Bound states of a network with eight attractive vertices and four leads

The wires are AB, AC, BE, CD, CF, DE, DG, FH, GI, HK, IJ, JL of length 1. Half-infinite leads start at C (two of them), D and K. A continuous ψ has the energy ∫ψ′² + Σαψ(vertex)², with α = −2 at A, E, F, I and J; α = −1 at C, G and H; α = 0 at L; α = 1 at B, D and K. Count the levels λ = −κ² below the continuum, and bound them.

Bounds on λ and κ are rounded outwards (lower ones down, upper ones up), and for the supersolution κ coth κℓ is rounded down and κ/sinh κℓ up. Percentages and factors come from the printed bounds, and are rounded up.

For given vertex values, named after the vertices, the least energy is approached with ψ linear on the wires and nearly constant on the leads:

3B² + 2C² + 4D² + G² + H² + 2K² + L² − 2AB − 2AC − 2BE − 2CD − 2CF − 2DE − 2DG − 2FH − 2GI − 2HK − 2IJ − 2JL
= 2(K − H/2)² + (1/2)(H − 2F)² − 2(F + C/2)² + (L − J)² − (J + I)² + (I − G)² + 3(B − A/3 − E/3)² − (1/3)(A + 3C + E)² + (11/2)(C − 2D/11 + 2E/11)² − (2/11)(E + 9D/2)² + (15/2)(D − 2G/15)² − (2/15)G².

With five negative squares, there are exactly five negative levels.

Cutting every wire at its midpoint lowers all levels, and forcing ψ = 0 at a vertex's neighbours raises the lowest. Either way, each attractive vertex is left at the centre of a star, whose κ solves one equation.

vertex | cut star | pinned star
A, E, F, I, J | κ[2 tanh(κ/2)] = 2, κ ≤ 1.544 | unbound: Σ1/ℓ = 2 ≥ 2
C | κ[2 + 3 tanh(κ/2)] = 1, κ ≤ 0.389 | unbound: Σ1/ℓ = 3 ≥ 1
G, H | κ[2 tanh(κ/2)] = 1, κ ≤ 1.044 | unbound: Σ1/ℓ = 2 ≥ 1

So λ₁ ≥ −2.39. No pinned star binds, though the network does.

For given vertex values, the least energy plus κ²∫ψ² is a quadratic form. Its matrix Q has the diagonal α + κ×(leads) + Σκ coth κℓ and the off-diagonals −κ/sinh κℓ. At κ = 1.35, (κ coth κℓ, κ/sinh κℓ) is (1.544, 0.751) for ℓ = 1. Rounded down and applied to (2, 1, 1, 3, 3, 3, 18, 2, 47, 50, 1, 25), Q gives

A: 1.088×2 − 0.751×(1 + 1) = 0.674
B: 4.088×1 − 0.751×(2 + 3) = 0.333
C: 6.332×1 − 0.751×(2 + 3 + 3) = 0.324
D: 6.982×3 − 0.751×(1 + 3 + 18) = 4.424
E: 1.088×3 − 0.751×(1 + 3) = 0.26
F: 1.088×3 − 0.751×(1 + 2) = 1.011
G: 2.088×18 − 0.751×(3 + 47) = 0.034
H: 2.088×2 − 0.751×(3 + 1) = 1.172
I: 1.088×47 − 0.751×(18 + 50) = 0.068
J: 1.088×50 − 0.751×(47 + 25) = 0.328
K: 3.894×1 − 0.751×2 = 2.392
L: 1.544×25 − 0.751×50 = 1.05

Such a positive vector with no negative row (a supersolution) makes Q positive semidefinite, so λ₁ ≥ −1.8225. In general Q has one negative pivot for each level below −κ². Take the pivots from A to L.

At κ = 1.344 they are 1.08, 3.56, 5.71, 6.87, 0.833, 0.979, 1.99, 1.50, 0.796, 0.369, 3.51, 0.0088, and at 1.343 the negative one is L's −0.0088, so −1.8064 ≤ λ₁ ≤ −1.8036.
At κ = 1.058 they are 0.696, 2.69, 3.78, 5.92, 0.273, 0.472, 1.51, 0.206, 0.210, −2.63, 0.121, 0.550, and at 1.057 the negative ones are J's −2.7 and K's −0.051, so −1.1194 ≤ λ₂ ≤ −1.1172.
At κ = 0.921 they are 0.536, 2.12, 2.28, 5.39, −0.194, 0.618, 1.48, 0.246, −0.100, 8.12, 0.361, 0.247, and at 0.92 the negative ones are E's −0.20, I's −0.11 and L's −0.83, so −0.8483 ≤ λ₃ ≤ −0.8464.
At κ = 0.539 they are 0.190, −1.59, 12.9, 4.75, 0.012, −3.33, 1.05, 0.952, −1.15, 0.983, 1.75, 0.0055, and at 0.538 the negative ones are B's −1.6, F's −3.8, I's −1.2 and L's −0.027, so −0.2906 ≤ λ₄ ≤ −0.2894.
At κ = 0.203 they are 0.027, −33.0, 5.75, 4.07, −0.307, −0.075, 1.17, 11.3, −1.03, 0.982, 2.13, 0.00093, and at 0.202 the negative ones are B's −33, E's −0.31, F's −0.075, I's −1.0 and L's −0.00044, so −0.04121 ≤ λ₅ ≤ −0.04080.

Against those upper bounds, κ² of the deepest cut stars overstates the binding energies by at most 33%, a factor of 2.2, a factor of 2.9, a factor of 8.3 and a factor of 59, and the supersolution, with κ set just above the numerical ground state's, overstates the first by at most 1.1%.

With R the inverse of the zero-energy form's matrix, changing one α by −1/Rᵥᵥ makes that form singular, and a level passes through zero.

vertex | α | Rᵥᵥ | the count becomes
A | −2 | −5/2 | 4 for α ≥ −8/5
B | 1 | 0 | 5 for every α
C | −1 | 0 | 5 for every α
D | 1 | 0 | 5 for every α
E | −2 | −11/2 | 4 for α ≥ −20/11 ≈ −1.82
F | −2 | −1/2 | 4 for α ≥ 0
G | −1 | −15/2 | 4 for α ≥ −13/15 ≈ −0.867
H | −1 | 0 | 5 for every α
I | −2 | −13/2 | 4 for α ≥ −24/13 ≈ −1.85
J | −2 | −15/2 | 4 for α ≥ −28/15 ≈ −1.87
K | 1 | 1/2 | 6 for α < −1
L | 0 | −13/2 | 4 for α ≥ 2/13 ≈ 0.154